The saturation field of the spin-1 XXZ sawtooth chain with single-ion anisotropy

Each cell n ∈ ℤ has spins aₙ and bₙ of length 1 (ħ = 1), and

H = H₀ − h Sᶻ_total, with H₀ = Σₙ [aˣₙbˣₙ + aʸₙbʸₙ + bˣₙaˣₙ₊₁ + bʸₙaʸₙ₊₁ + 1.5 (aᶻₙbᶻₙ + bᶻₙaᶻₙ₊₁) + 0.5 (aˣₙaˣₙ₊₁ + aʸₙaʸₙ₊₁) + 0.75 aᶻₙaᶻₙ₊₁ − (aᶻₙ)² − (bᶻₙ)²].

Bracket h_sat, the least h at which the polarized state is a ground state.

Bounds and percentage ranges are rounded outwards (lower ends down, upper ends up). Excesses come from the printed numbers.

The polarized state has ⟨H₀⟩ = 2 × 1.5 × 1 + 0.75 × 1 − 2 × 1 = 1.75 per cell. A magnon (one spin lowered by a step) of momentum k costs an eigenvalue of h + T, where the Hermitian matrix T has

T_aa = −3.5 + cos k, T_bb = −2, T_ab = 1 + e^(−ik).

With u = cos k, det(h + T) = h² + uh − 5.5h − 4u + 5. This is h² − 4.5h + 1 at k = 0 and (h − 2)(h − 4.5) at k = π. Over all k, the largest root in h occurs at k = π. Below it a magnon lowers the energy, so h_sat ≥ h₁ = 4.5, where det(h + T) = 0.5(u + 1).

For each spin let ν = s − Sᶻ and β = S⁺/√(2s). Then, summing the quadratic form over sites, H = const + β†(h + T)β + V, with

V = Σₙ [1.5 [ν(aₙ)ν(bₙ) + ν(bₙ)ν(aₙ₊₁)] + 0.75 ν(aₙ)ν(aₙ₊₁) + (h − 5.5) ν(aₙ)(ν(aₙ) − 1)/2 + (h − 4) ν(bₙ)(ν(bₙ) − 1)/2].

At h = 4.5, with |A|² = A†A, β†(h + T)β = Σₙ [(1/20) |2a⁺ₙ + 5b⁺ₙ + 2a⁺ₙ₊₁|² + (1/20) |a⁺ₙ + a⁺ₙ₊₁|²]. Magnons attract through ν(aₙ)(ν(aₙ) − 1), so h₁ might not suffice.

N magnons that change H₀ by E prove h_sat ≥ −E/N. A site named twice is lowered twice. On Bloch sums of the magnon pairs a₁a₁, a₁b₁, a₁a₂ and b₁a₂ with momentum 0, H₀ changes by [[−9, 1, 1, 1], [1, −4, 1, 0.5], [1, 1, −6.25, 1], [1, 0.5, 1, −4]], with lowest level at most −9.4868, so h_sat ≥ 4.7434, above h₁. Each row below limits the span from the first magnon to the last, in sites ordered a₁, b₁, a₂, …, which cramps the larger N.

N | greatest span | states | momentum | mean span | h_sat ≥ | above h₁?
2 | 48 | 98 | 0 | 0.2 | 4.7822 | yes
3 | 24 | 648 | π | 12.5 | 4.6849 | yes
4 | 12 | 860 | 0 | 7.4 | 4.7741 | yes
5 | 8 | 756 | 0 | 8.0 | 4.5671 | yes
6 | 6 | 432 | 0 | 6.0 | 4.1898 | no

The two magnons favour a₁a₁ (87%), a₁a₂ (6.9%) and a₁b₁ (1.8%), with the rest spread over other configurations.

From above, H is the sum of the translates of

K = aˣ₁bˣ₁ + aʸ₁bʸ₁ + bˣ₁aˣ₂ + bʸ₁aʸ₂ + (3/2) (aᶻ₁bᶻ₁ + bᶻ₁aᶻ₂) + (1/2) (aˣ₁aˣ₂ + aʸ₁aʸ₂) + (3/4) aᶻ₁aᶻ₂ − (1/2) [(aᶻ₁)² + (aᶻ₂)²] − (bᶻ₁)² − h[(1/2) (aᶻ₁ + aᶻ₂) + bᶻ₁],

whose polarized state lies below all its states with 1, 2, 3 and 4 magnons beyond h ≈ 4.500, 4.810, 3.684 and 3.174 respectively (no larger number needs more than the highest of these), so h_sat ≤ 4.810. Longer runs of sites, and added terms that cancel between translates, give these upper bounds:

best cluster tried of each length | equal shares | best terms added | excess over 4.7822 | time
a₁b₁a₂ | 4.810 | 4.810 | 0.58% | 0.06 s
a₁…b₂ | 6.519 | 4.804 | 0.46% | 0.1 s
a₁…a₃ | 7.012 | 4.7912 | 0.19% | 0.2 s
a₁…b₃ | 6.324 | 4.7903 | 0.17% | 1 s

So 4.7822 ≤ h_sat ≤ 4.7903, which exceeds h₁ by 6.2 to 6.5%. The lower bound comes from the row with N = 2 and greatest span 48, and the upper from the row a₁…b₃, by separate certificates that are not printed.

With coupling g on (aᶻₙ)² + (bᶻₙ)², and 2, 3 and 4 magnons kept within spans of only 32, 16 and 10 sites, which can understate or hide their binding:

g | h₁ | reached at | from 2 to 4 magnons | best upper bound on a₁…b₃
−0.25 | 5.25 | k = π | not needed | 5.2501
−0.5 | 5 | k = π | not needed | 5.0001
−1.5 | 4 | k = π | 4.7345 (N = 2) | 4.7417
−2 | 3.5 | k = π | 4.7019 (N = 2) | 4.7078
−3 | 2.5 | k = π | 4.6587 (N = 2) | 4.6627